N-representability conditions beyond T1 and T2: 5 electrons in 6 orbitals of Si₃⁺ as a chain with spacing 2.30 Å and an angle of 75°

Si₃⁺, as a chain with spacing 2.30 Å and an angle of 75°. We keep 5 electrons in 6 atom-centred combinations of ROHF/6-31G orbitals of the doublet, and freeze the other 36. They are 1 = s(Si3), 2 = sp(Si2→Si3), 3 = sp(Si3→Si2), 4 = p(Si1), 5 = p(Si2), 6 = p(Si3).

H = Σ h_pq E_pq + ½ Σ (pq|rs)(E_pq E_rs − δ_qr E_ps), where E_pq = a_p†a_q + b_p†b_q, and a and b annihilate up and down electrons. Our bounds are for this finite model, defined by these rounded integrals, with h_pq = h_qp, (pq|rs) = (qp|rs) = (rs|pq) and all others zero. Repulsion integrals under 2 were replaced by their mean field. All energies are in millihartree.
h11 = −1889, h22 = −1488, h33 = −1778, h44 = −1163, h55 = −1358, h66 = −1659, h12 = −87, h13 = −179, h23 = −257, h45 = −60, h46 = −24, h56 = −59
(11|11) = 444, (11|22) = 208, (11|33) = 364, (11|44) = 160, (11|55) = 177, (11|66) = 376, (22|22) = 394, (22|33) = 274, (22|44) = 202, (22|55) = 344, (22|66) = 222, (33|33) = 424, (33|44) = 193, (33|55) = 227, (33|66) = 352, (44|44) = 382, (44|55) = 196, (44|66) = 169, (55|55) = 384, (55|66) = 196, (66|66) = 382
(12|12) = 8, (13|13) = 52, (16|16) = 76, (23|23) = 11, (25|25) = 26, (26|26) = 2, (34|34) = 2, (35|35) = 2, (36|36) = 31, (45|45) = 2, (56|56) = 2
(11|12) = 21, (11|13) = −21, (11|23) = −8, (11|46) = −2, (11|56) = −5, (22|12) = −21, (22|13) = 36, (22|23) = 13, (22|56) = 2, (33|12) = 6, (33|13) = 43, (33|23) = 17, (33|56) = 3, (44|12) = −3, (44|13) = 13, (44|23) = 18, (55|12) = −20, (55|13) = 30, (55|23) = 5, (66|12) = 11, (66|13) = 20, (66|23) = 3
(12|13) = −11, (13|23) = 12, (13|56) = 4, (14|16) = −2, (15|16) = −5, (15|25) = −3, (16|25) = 6, (16|26) = 6, (16|35) = 3, (16|36) = 23, (23|56) = 3, (25|26) = 3, (25|36) = 8, (26|36) = 2, (35|36) = 3

We want a narrow window on the energy E of the lowest doublet. What should we reach for if even the three-index conditions T1 and T2 aren't enough? The variational 2-RDM (two-electron reduced density matrix) lower bound, or bootstrap, is a semidefinite program. Its unknowns are the one- and two-body moments (expectation values), and it minimizes ⟨H⟩ under conditions that the true state meets. The moments that it finds, the minimizer, need not be those of any state. They can be taken real, and averaged over spin rotations and the changes of orbitals' signs that leave H unchanged. For an open shell, averaging over rotations makes the program smaller but the bound weaker. We start with the sum rules ⟨N⟩ = 5, ⟨E_pq N⟩ = 5⟨E_pq⟩ and ⟨S²⟩ = ¾, and with ⟨O†O⟩ ≥ 0 for every O that removes two electrons (the P condition), adds two (Q) or moves one (G). Once we have added the three-index conditions, we set a target for the gap. At each step we try several further conditions, and keep the cheapest that meets the target, or else the cheapest that gains at least two thirds as much as the best.

For orbital 1, say, α1 = a1†a1, β1 = b1†b1, α1′ = 1 − α1, n1 = E11, m1 = 2 − n1, q1 = n1 − 1, and S1 is its spin. A configuration lists the number of electrons in each orbital. The upper bound comes from a trial state, here the lowest doublet eigenvector, at −6206.586. Its main configurations, with their weights rounded down, are 211010 27.3%, 211001 14.5%, 202010 14.3%, 211100 13.1%, 220001 7.8%, 220010 7.1%. Numbers are computed in floating point unless they are called proved. Proved bounds are rounded outwards. Unproved energies and gains can be off by 1 in their last digit, as we round them so that they add up. Working uses the printed numbers, an expectation value given without working uses the unrounded moments, and a 0 may be a small number rounded.

P, Q and G give −6216.989, which leaves a gap of 10.403. We show a few of the moments, rounded, in units of 10⁻⁴. We mostly pick ones that differ a lot from the trial state's, or that a test below depends on.
moment | meaning | trial state | minimizer
m1 | holes in s(Si3) | 399 | 2456
n6 | electrons in p(Si3) | 2982 | 5258
q2 | excess electrons in sp(Si2→Si3) | −370 | −1133
q3 | excess electrons in sp(Si3→Si2) | 420 | −192
S5·S6 | spin correlation of p(Si2) and p(Si3) | −1 | −1293
E21 | an electron from s(Si3) to sp(Si2→Si3) | −65 | 1151
E31 | an electron from s(Si3) to sp(Si3→Si2) | 202 | 1244
Against the trial state, the minimizer changes the terms of H that move no electrons by +22.69. Among the others, it saves most on moving an electron from s(Si3) to sp(Si3→Si2) (−27.80), then an electron from s(Si3) to sp(Si2→Si3) (−17.06), then an electron from p(Si2) to p(Si3) (−14.40).

Erdahl's T1 condition is ⟨O†O + OO†⟩ ≥ 0 for any sum O of products of three annihilators. The three-body terms cancel. T2 is like T1, but for products of a creator followed by two annihilators. The negative eigenvalues of the whole T1 matrix, over spin orbitals, add up to −3361 in those units, with most weight on products of the orbitals 123 (17%), 126 (9%), 236 (6%) and 156 (5%). Those of T2 add up to −10543, led by 6†23 (3%), 6†56 (3%), 6†16 (2%) and 1†23 (2%).

To find the numbered tests, we scan thousands of simple inequalities at the minimizer, and pick a few that it breaks, favouring short ones with a large estimated gain.

(1) X = β2 + β3 − α1′ takes integer values, so X(X − 1) ≥ 0.
⟨½X(X − 1)⟩ = ⟨α1′ − α1′β2 − α1′β3 + β2β3⟩ = 1228 − 552 − 773 + 5 = −92, which is impossible. The trial state gives 18.5.

T2′ extends T2 by letting each of its two squares add its own single annihilators, on any of the same orbitals, to O.
Adding all of T1, which costs 2695, leaves 3.571. Adding all of T2′ as well, which costs 30201, leaves 0.256.

Step 1. Together they give −6206.842, which leaves a gap of 0.256. We set a target of 0.015.
moment | meaning | trial state | minimizer
m1 | holes in s(Si3) | 399 | 467
S1·S5 | spin correlation of s(Si3) and p(Si2) | 0 | −17
S5·S6 | spin correlation of p(Si2) and p(Si3) | −1 | −39
E21 | an electron from s(Si3) to sp(Si2→Si3) | −65 | −27
E31 | an electron from s(Si3) to sp(Si3→Si2) | 202 | 237
Against the trial state, the minimizer changes the terms of H that move no electrons by +0.594. Among the others, it saves most on moving an electron from s(Si3) to sp(Si3→Si2) (−0.901), then an electron from s(Si3) to sp(Si2→Si3) (−0.601), then an electron from p(Si2) to p(Si3) (−0.354).

We can ask that a few orbitals have a positive reduced density matrix, with only the electron numbers and spins that the other orbitals can complete. Its higher moments are new unknowns, shared with any other condition on those orbitals. Three-positivity is ⟨O†O⟩ ≥ 0 for every O with terms of degree one and three, with the three-body moments as new unknowns.
A condition's cost is its number of Lagrange multipliers: one for an equation or inequality, and r(r + 1)/2 for each spin block with r rows, which makes 2034 for P, Q and G. Its least eigenvalue is that of its matrix at the current minimizer, in the moments' units, with a row for each distinct product of operators. Its gain is the rise in the bound when we add it and solve again. A density matrix has a row for each allowed state. Higher moments are chosen to make the least eigenvalue as large as possible, even where kept conditions share them.
To search for good orbitals for a type and size of condition, we find its least eigenvalue on up to 20 sets, and try those where it is lowest.
condition | cost | least eigenvalue | gain
density matrix of {1,3,6} | 104 | −0.01 | 0.000
density matrix of {1,2,3,5} | 846 | −0.04 | 0.001
density matrix of {1,2,3,6} | 846 | −0.05 | 0.025
density matrix of {1,2,5,6} | 846 | −0.02 | 0.003
density matrices of all triples | 2080 | −0.03 | 0.000
three-positivity on {1,2,3,6} | 5732 | −0.46 | 0.003
three-positivity on {1,2,3,4,5} | 21330 | −2.3 | 0.051
three-positivity on {1,2,3,5,6} | 21330 | −3.0 | 0.191
We keep three-positivity on {1,2,3,5,6}, and the gap falls to 0.065.

Step 2. The unit is now 10⁻⁵.
moment | meaning | trial state | minimizer
S2·S4 | spin correlation of sp(Si2→Si3) and p(Si1) | 43 | 109
S4·S6 | spin correlation of p(Si1) and p(Si3) | −1 | −71
S5·S6 | spin correlation of p(Si2) and p(Si3) | −7 | −142
E21 | an electron from s(Si3) to sp(Si2→Si3) | −653 | −530
E31 | an electron from s(Si3) to sp(Si3→Si2) | 2025 | 2128

The Brillouin conditions are ⟨[H, E_pq]⟩ = 0, which holds in any eigenstate.
condition | cost | least eigenvalue | gain
Brillouin conditions | 15 | – | 0.003
density matrix of {4,5,6} | 104 | −0.15 | 0.001
density matrix of {1,4,5,6} | 846 | −0.07 | 0.004
density matrix of {2,4,5,6} | 846 | −0.11 | 0.003
density matrix of {3,4,5,6} | 846 | −0.12 | 0.003
three-positivity on {3,4,5,6} | 5732 | −1.1 | 0.001
three-positivity on {1,2,3,4,5} | 21330 | −7.8 | 0.009
three-positivity on {1,3,4,5,6} | 21330 | −6.4 | 0.019
We keep three-positivity on {1,3,4,5,6}, and the gap falls to 0.046.

Step 3.
moment | meaning | trial state | minimizer
S3·S4 | spin correlation of sp(Si3→Si2) and p(Si1) | −39 | −96
S4·S6 | spin correlation of p(Si1) and p(Si3) | −1 | −44
S5·S6 | spin correlation of p(Si2) and p(Si3) | −7 | −95
E21 | an electron from s(Si3) to sp(Si2→Si3) | −653 | −575
E31 | an electron from s(Si3) to sp(Si3→Si2) | 2025 | 2094

condition | cost | least eigenvalue | gain
density matrix of {3,4,5} | 104 | 0.01 | 0.000
density matrix of {1,2,4,5} | 846 | 0 | 0.000
density matrix of {1,3,4,5} | 846 | 0 | 0.001
density matrix of {3,4,5,6} | 846 | 0 | 0.004
three-positivity on {1,2,4,5} | 5732 | 0.01 | 0.000
three-positivity on {1,2,3,4,5} | 21330 | −6.7 | 0.007
three-positivity on {1,2,4,5,6} | 21330 | 0.01 | 0.002
We keep three-positivity on {1,2,3,4,5}, and the gap falls to 0.039.

In one more step we solve with 7 conditions, but the one that we would keep narrows the gap by only 7%. We stop without it.

These three additions cost 63990, and fall short of the target. Leaving out each addition in turn would lose 0.126, 0.017 and 0.007. With our additions but without T2′, the gap would be 0.045. For the member of the multiplet with Sz = S, which S₊ annihilates, instead of the average over rotations, P, Q, G, T1 and T2′ alone would leave 0.024.

For the conditions that we kept, the Lagrange multipliers write H as a constant plus terms with nonnegative expectation values (a sum-of-squares certificate, too long to print). Rounding them and the trial state, checking in exact arithmetic and rounding the result outwards proves −6206.625 ≤ E ≤ −6206.585.
Evaluating the certificate in the trial state shows where the remaining gap is, rounded so as to add up: 0.002 in all of T1, 0.006 in all of T2′, 0.018 in three-positivity on {1,2,3,5,6}, 0.011 in three-positivity on {1,3,4,5,6} and 0.002 in three-positivity on {1,2,3,4,5}. The other conditions have under 0.001 each.